Ground-state energy of soft matter in 3 dimensions with the harmonic contact repulsion max(0, 1 − r/1.4)²

Identical classical particles lie in 3 dimensions at mean density 1, with the pair energy v(r) = max(0, 1 − r/1.4)². They may coincide. Bound e₀, the infimum of the energy per particle e over all periodic configurations, with any cell and any number of particles in it.

Bounds are rounded outwards (lower ones down, upper ones up) after allowing for numerical error, which can move even a round value. Unless stated otherwise, gaps come from the printed bounds, and shares of the gap are rounded so that they add up.

Poisson summation gives, for any smooth and rapidly falling radial h,
e = [ĥ(0) − h(0)]/2 + ½ Σ n (v − h)(r) + ½ Σ m ĥ(k),
where n is the mean number of partners at distance r, m ≥ 0 is the Bragg intensity at |k| > 0 (1 for each reciprocal vector of a lattice), and transforms use exp(−2πik·x). The first term is Cohn and Kumar's bound if h ≤ v and ĥ ≥ 0. Numerically v̂(0) = 1.149, and v̂ stays above −10⁻⁵ up to k = 4.

The best trial crystal from a wider scan, and four of its rivals, with each pair on a site costing v(0) = 1. Both v and e use the unrounded r, and e covers all shells, with the tail bounded.
crystal | per site | first three r (n) on other sites | v(r) | e, at most
bcc | 1 | 1.091 (8), 1.26 (6), 1.782 (12) | 0.0487, 0.0100, 0 | 0.22474
A15 | 1 | 1 (1.5), 1.118 (6), 1.225 (6) | 0.0816, 0.0406, 0.0157 | 0.2300
fcc | 1 | 1.122 (12), 1.587 (6), 1.944 (24) | 0.0393, 0, 0 | 0.2358
fcc | 2 | 1.414 (24), 2 (12), 2.449 (48) | 0, 0, 0 | 0.501
ideal hcp | 2 | 1.414 (24), 2 (12), 2.309 (4) | 0, 0, 0 | 0.501
Thick alternating slabs of two crystals do better: body-centred tetragonal (c/a = 2.1) with 1 per site (volume 0.97 per particle, e ≤ 0.242752) and bcc with 1 per site (volume 1.02 per particle, e ≤ 0.212262). The lever rule gives them 2/5 and 3/5 of the particles, so e₀ ≤ 0.22446.

A certificate of degree 3. With x = 0.8πr² and y = πk²/0.8, the transform takes x, x², x³ times e⁻ˣ to 1.5 − y, 3.75 − 5y + y², 13.125 − 26.25y + 10.5y² − y³ times 0.8^(−3/2) e⁻ʸ. So
h = (0.663 + 0.102x + 0.0791x² − 0.0283x³) e⁻ˣ has
ĥ = 0.8^(−3/2) (0.7411875 + 0.245375y − 0.21805y² + 0.0283y³) e⁻ʸ.
Interval arithmetic proves h ≤ v and ĥ ≥ 0. It's nearly tight at r = 0.75 (v = 0.2156, h = 0.2153), r = 1.29 (v = 0.006173, h = 0.006149) and k = 1.06 (ĥ = 0.00017). With ĥ(0) = 1.0358 it gives e₀ ≥ 0.186.

Higher degrees, verified in the same way, with the best of five widths. Gaps are relative to the upper bound. The shells (uncertified) are the first with a weight over 0.001 in the relaxed optimum, the cheapest n, m ≥ 0 that obey Poisson's formula to that degree. No configuration need have them.
degree | x/πr² | r (n) | k (m) | lower bound | gap | seconds (for that width)
3 | 0.8 | 0.751 (1.2), 1.287 (18.1) | 1.064 (10.6) | 0.1876 | 16% | 0.09
7 | 1 | 0.815 (1.74), 1.29 (16.3), 2.083 (45) | 1.04 (9.04), 1.737 (28.9) | 0.2024 | 9.8% | 0.3
15 | 0.8 | 0.806 (1.66), 1.284 (16), 1.993 (27.5) | 1.038 (8.96), 1.716 (25.6) | 0.2044 | 8.9% | 0.2
27 | 0.8 | 0.807 (1.66), 1.284 (16), 1.99 (27) | 1.038 (8.96), 1.714 (25.3) | 0.2045 | 8.9% | 0.3
41 | 1.5 | 0.807 (1.66), 1.284 (16), 1.99 (27) | 1.038 (8.95), 1.714 (25.3) | 0.2045 | 8.9% | 0.6
So 0.2045 ≤ e₀ ≤ 0.22446.

The gap, from unrounded values, shell by shell in the best trial state (within a slab, m is multiplied by its density):
crystal, per site | shell | n or m | share of gap
body-centred tetragonal, 1 | r = 0.974 | 4 | 3.7%
body-centred tetragonal, 1 | r = 1.233 | 8 | 1.5%
body-centred tetragonal, 1 | k = 0.978 | 2.06 | 3.5%
body-centred tetragonal, 1 | k = 1.137 | 8.25 | 16.5%
bcc, 1 | r = 1.098 | 8 | 13.2%
bcc, 1 | r = 1.268 | 6 | 0.2%
bcc, 1 | k = 1.115 | 11.8 | 24.3%
bcc, 1 | k = 1.577 | 5.88 | 3.7%
The density difference between the slabs, which is intensity near k = 0, supplies 1.6%. Farther shells supply 31.8%.

The last h also proves e₀ ≥ 0.5415ρ − 0.337 at every density ρ.

The relaxed optimum ignores that particles are indivisible. Its shells, unrounded, give the count X in a random ball of volume 1.4 the variance 0.152, but an integer with that mean has at least 0.24. Averaging (X − 1)(X − 2) ≥ 0 gives Yamada's condition Σ n γ(r) ≥ 0.8, where γ is the overlap of two such windows, which ends at r = 1.388. So h + λγ ≤ v adds 0.4λ to the bound. With λ ≈ 0.41 and a new h of degree 41, 0.21973 ≤ e₀ ≤ 0.22446, which closes 76% of the gap. The first shells move to r (n) = 1.064 (7.54), 1.369 (9.67), 2.018 (34.8), 2.5 (23.8).